Josephson array at offset charge 1/3 on the diamond lattice: moment bootstrap

On the infinite diamond lattice, each site has a phase θ and an integer charge n = −i∂/∂θ. A site has 4 neighbours. With ν = n − 1/3 and θ_ij = θ_i − θ_j,
H = ½ Σ ν_i² − ½ Σ_⟨ij⟩ cos θ_ij.
Bound the ground-state energy per site, e.

Bounds and proved ranges are rounded outwards (lower ends down, upper ends up). Gaps come from the rounded bounds.

A first lower bound is an uncertainty relation. Let C + iS = ½ Σ_j exp i(θ − θ_j) around a site, so that C² + S² ≤ 4. For A = ν − i(0.4)S, A†A ≥ 0 reads ν² ≥ 0.4C − 0.16S². A site's energy is at least ½ν² − ½C ≥ 0.08C² − 0.3C − 0.32, so e ≥ −0.60125. Using instead ν² ≥ 1/9 and C ≤ 2 gives −17/18.

Trial states give the upper bounds −0.338 from a mean-field product with ⟨n⟩ = 0.36 and |⟨exp iθ⟩| = 0.76; −0.345 from a product of clusters of 4 sites.

The bootstrap works with the moments of a large periodic lattice's ground state, which stays a ground state when averaged over the space group, complex conjugation and the global phase. Let 1 be a neighbour of site 0, with a prime for another such neighbour, and average over the choices. Products are Weyl-ordered. Then
e = ½⟨ν²⟩ − ⟨cos(θ₀ − θ₁)⟩.
Minimizing this under constraints that the ground state obeys gives a lower bound. For any operators O, the matrix ⟨O†O′⟩ is positive (positivity), and ⟨[H, O]⟩ = 0 (stationarity). As no O can lower the energy, the matrix G(O, O′) = ½⟨O†[H, O′] + O′†[H, O]⟩ is positive too (stability). For example,
⟨[H, ν₀ exp i(θ₀ − θ₁)]⟩ = −1/4 − ¾⟨cos(θ₁ − θ₁′)⟩ − ⟨ν₀ν₁ cos(θ₀ − θ₁)⟩ + ⟨ν₀² cos(θ₀ − θ₁)⟩ + ¼⟨cos(2θ₀ − 2θ₁)⟩ + ¾⟨cos(2θ₀ − θ₁ − θ₁′)⟩ = 0
G(exp(iθ), exp(iθ)) = 1/2 + ⟨ν⟩
G(exp(−iθ), exp(−iθ)) = 1/2 − ⟨ν⟩
G(exp i(θ₀ − θ₁), exp i(θ₀ − θ₁)) = 1

The first rung is positivity for the operators 1, ν₀, and ν_j and exp ±iθ_0j for the 4 neighbours j of site 0. Later rungs add stationarity and stability, which grow with the moments in use, and these groups of operators (not counting any that the first rung has):
phases (17 operators): exp iθ within two steps
far (36 operators): ν and exp iθ_ij on bonds with an end within one step
two-step (36 operators): exp iθ_ik for two-step paths ijk that contain site 0
doubles (44 operators): exp 2iθ_ij on bonds at site 0, and exp ±i(θ_ji + θ_jk) for paths ijk that contain site 0
kicks (52 operators): exp iθ_i times 1, ν_i, ν_j or exp iθ_ij, and adjoints, on the same bonds
currents (16 operators): ν_i exp ±iθ_ij there
integers: ⟨O†N(N − 1)O′⟩ is positive for phase factors O, as N = n₀ or n₀ + n_j is a whole number
Each dual certificate is checked in interval arithmetic. Its residual is controlled by a priori bounds from ⟨ν²⟩ ≤ 2.2, which holds because e is at most the energy of n = 0.

Each row keeps the earlier constraints. Where there was a choice, the first column shows the gap that each candidate would leave, and the best was taken. Gaps to −0.345 are relative to the best trial state's gain over the state n = 0, which is 1/18 + 0.345 ≈ 0.401.
gap if added | added | moments | largest matrix | e ≥ | gap | seconds (other candidates excluded)
– | first rung | 10 | 14 | −0.509 | 41% | 0.02
phases 41%, far 35%, two-step 32%, doubles 26%, kicks 24%, currents 24%, integers 41%, stationarity 41%, stability 41% | kicks | 29 | 26 | −0.443 | 24% | 0.04
phases 24%, far 21%, two-step 23%, doubles 24%, currents 24%, integers 24%, stationarity 24%, stability 24% | far | 52 | 50 | −0.429 | 21% | 0.07
phases 21%, two-step 20%, doubles 21%, currents 19%, integers 21%, stationarity 20%, stability 21% | currents | 69 | 66 | −0.421 | 19% | 0.1
phases 19%, two-step 17%, doubles 16%, integers 19%, stationarity 17%, stability 19% | doubles | 146 | 110 | −0.411 | 16% | 0.3
phases 16%, two-step 15%, integers 16%, stationarity 16%, stability 16% | two-step | 218 | 146 | −0.407 | 15% | 0.8
phases 15%, integers 15%, stationarity 15%, stability 15% | stationarity | 218 | 146 | −0.407 | 15% | 0.8
phases 15%, integers 15%, stability 15% | phases | 218 | 146 | −0.407 | 15% | 0.8
integers 15%, stability 15% | integers | 267 | 146 | −0.407 | 15% | 0.9
– | stability | 291 | 146 | −0.407 | 15% | 1
The last rung has 19 stationarity equations. Its gap is 18% without currents, 18% without far, 16% without two-step, 16% without doubles and still 15% without any one of stationarity, phases, integers, stability or kicks.

Some optimal moments of the first and last rungs follow. They are uncertified, and quantities at an optimum use their unrounded values. Extremizing a moment on the last rung, with the energy held below the best trial state's, proves a range for it. A dash marks a first-rung moment that isn't in e.
moment | first rung | last rung | proved range
⟨ν⟩ | – | 0.00 | −0.18 to 0.20
⟨ν²⟩ | 0.36 | 0.51 | 0.41 to 0.74
⟨cos(θ₀ − θ₁)⟩ | 0.69 | 0.66 | 0.55 to 0.72
⟨ν₀ν₁⟩ | – | −0.09 | −0.24 to 0.04
⟨cos(2θ₀ − 2θ₁)⟩ | – | 0.19 | 0.07 to 0.25
The mean charge ⟨n⟩ = ⟨ν⟩ + 1/3 is strictly between 0 and 1, which excludes a Mott insulator of integer filling. In all, −0.407 ≤ e ≤ −0.345. Fitted to the last rung's moments, the operator A ≈ ν₀ − 0.4i Σ_j sin θ_0j + 0.047i Σ_j sin 2θ_0j has ⟨A†A⟩ = 0.015 before rounding, against 0.51 for its first term alone, so its square is a nearly tight constraint.

With kicks, far, currents, doubles and two-step added, at other Josephson couplings:
factor | e ≥ | trial state's e | ⟨ν⟩
1/4 | −0.022 | 0.033 | −0.33 to 0.33
1/2 | −0.116 | −0.071 | −0.30 to 0.30
2 | −1.121 | −1.068 | −0.33 to 0.33
4 | −2.73 | −2.60 | −0.49 to 0.49